Temple and Schur bounds for Cr₄Cu₂ as a 2×3 grid

Sites 1, 2, 4, 5 are Cr³⁺ (s = 3/2); sites 3, 6 are Cu²⁺ (s = 1/2). H = Σ J Sᵢ·Sⱼ over 7 bonds (model values, cm⁻¹):
J = 30 on 3–6
J = 16 on 1–2, 1–4, 2–5, 4–5
J = 10 on 2–3, 5–6
Bound E(S), the lowest energy of total spin S, and find the ground state's spin.

Bounds are rounded outwards (lower ones down, upper ones up), and the terms of Schur's sum are rounded up. Errors and differences come from the printed numbers.

With S(…) summing spins, H is H₀ = 16 S(1,5)·S(2,4) + 30 S₃·S₆ plus V = 10 S₂·S₃ + 10 S₅·S₆. If S(1,5), S(2,4), S(1,2,4,5) and S(3,6) have spins a, b, c and d, H₀ has Kambe's levels ε = −8 a(a+1) − 8 b(b+1) + 8 c(c+1) + 15 d(d+1) − 22.5. Piece by piece,
  10 S₂·S₃ ≥ −10×(1/2)×(3/2 + 1) = −12.5
  10 S₅·S₆ ≥ −10×(1/2)×(3/2 + 1) = −12.5
So V ≥ −12.5 − 12.5 = −25.

By Weyl, a sector's nth level is at least its nth ε − 25; ρ is this bound for n = 2. Its first Kambe state has ⟨H⟩ = η ≥ E, where each bond of V adds J × projection factors × the dot product of the groups it joins. V's squared elements w to other states follow from 6j symbols, and only nonzero ones are listed. Temple gives E ≥ η − Σw/(ρ − η) if η < ρ. The Schur complement gives E ≥ L if L < ρ and Σ w/(ε − 25 − L) ≤ η − L.

S = 0, 13 multiplets: (a, b, c, d) = (3, 3, 0, 0) at ε = −214.5, (3, 3, 1, 1) at −168.5, (2, 3, 1, 1) at −120.5, (3, 2, 1, 1) at −120.5, …
  η = −214.5 + 0 + 0 = −214.5, and ρ = −193.5.
  To (3, 3, 1, 1) at −168.5: w = (10 + 10)²×3/4 = 300
  To (2, 3, 1, 1) at −120.5: w = 10²×3/16 = 18.75
  To (3, 2, 1, 1) at −120.5: w = 10²×3/16 = 18.75
  Temple: E ≥ −214.5 − 337.5/21 ≥ −230.58.
  Schur: L = −224.62 works, as 300/31.12 + 18.75/79.12 + 18.75/79.12 ≤ 9.641 + 0.237 + 0.237 = 10.115 ≤ 10.12.

S = 1, 33 multiplets: (a, b, c, d) = (3, 3, 1, 0) at ε = −198.5, (3, 3, 0, 1) at −184.5, (3, 3, 1, 1) at −168.5, (2, 3, 1, 0) at −150.5, …
  η = −198.5 + 0 + 0 = −198.5, and ρ = −209.5.
  To (3, 3, 0, 1) at −184.5: w = (10 + 10)²×1/4 = 100
  To (3, 3, 2, 1) at −136.5: w = (10 + 10)²×15/32 = 187.5
  To (2, 3, 1, 1) at −120.5: w = 10²×1/8 = 12.5
  To (3, 2, 1, 1) at −120.5: w = 10²×1/8 = 12.5
  To (2, 3, 2, 1) at −88.5: w = 10²×1/16 = 6.25
  To (3, 2, 2, 1) at −88.5: w = 10²×1/16 = 6.25
  Temple fails, as η ≥ ρ.
  Schur: L = −216.56 works, as 100/7.06 + 187.5/55.06 + 12.5/71.06 + 12.5/71.06 + 6.25/103.06 + 6.25/103.06 ≤ 14.165 + 3.406 + 0.176 + 0.176 + 0.061 + 0.061 = 18.045 ≤ 18.06.

Diagonalization certifies −221.5422 ≤ E(0) ≤ −221.5421. Errors from that upper end, relative to η − E ≈ −214.5 + 221.5421 = 7.0421, with Schur and Ritz keeping the lowest Kambe states exactly:
  Weyl: ≥ −239.5 (255%)
  Temple: ≥ −230.58 (128%)
  1 state: ≥ −224.62 (44%), ≤ −214.5 (100%)
  2 states: ≥ −221.72 (2.5%), ≤ −220.83 (10%)
  4 states: ≥ −221.5441 (0.028%), ≤ −221.5370 (0.072%)
With the true second level, about −167.65, in place of ρ, Temple's formula would give −214.5 − 337.5/46.85 ≈ −221.70, an error of 2.2%.

For other spins Weyl gives E(2) ≥ −193.5 from (3, 3, 1, 1), E(3) ≥ −161.5 from (3, 3, 2, 1), E(4) ≥ −113.5 from (3, 3, 3, 1), and no less for the rest. So S = 0 is lowest, by between −216.56 + 221.5421 = 4.9821 and −198.5 + 221.5422 = 23.0422 cm⁻¹.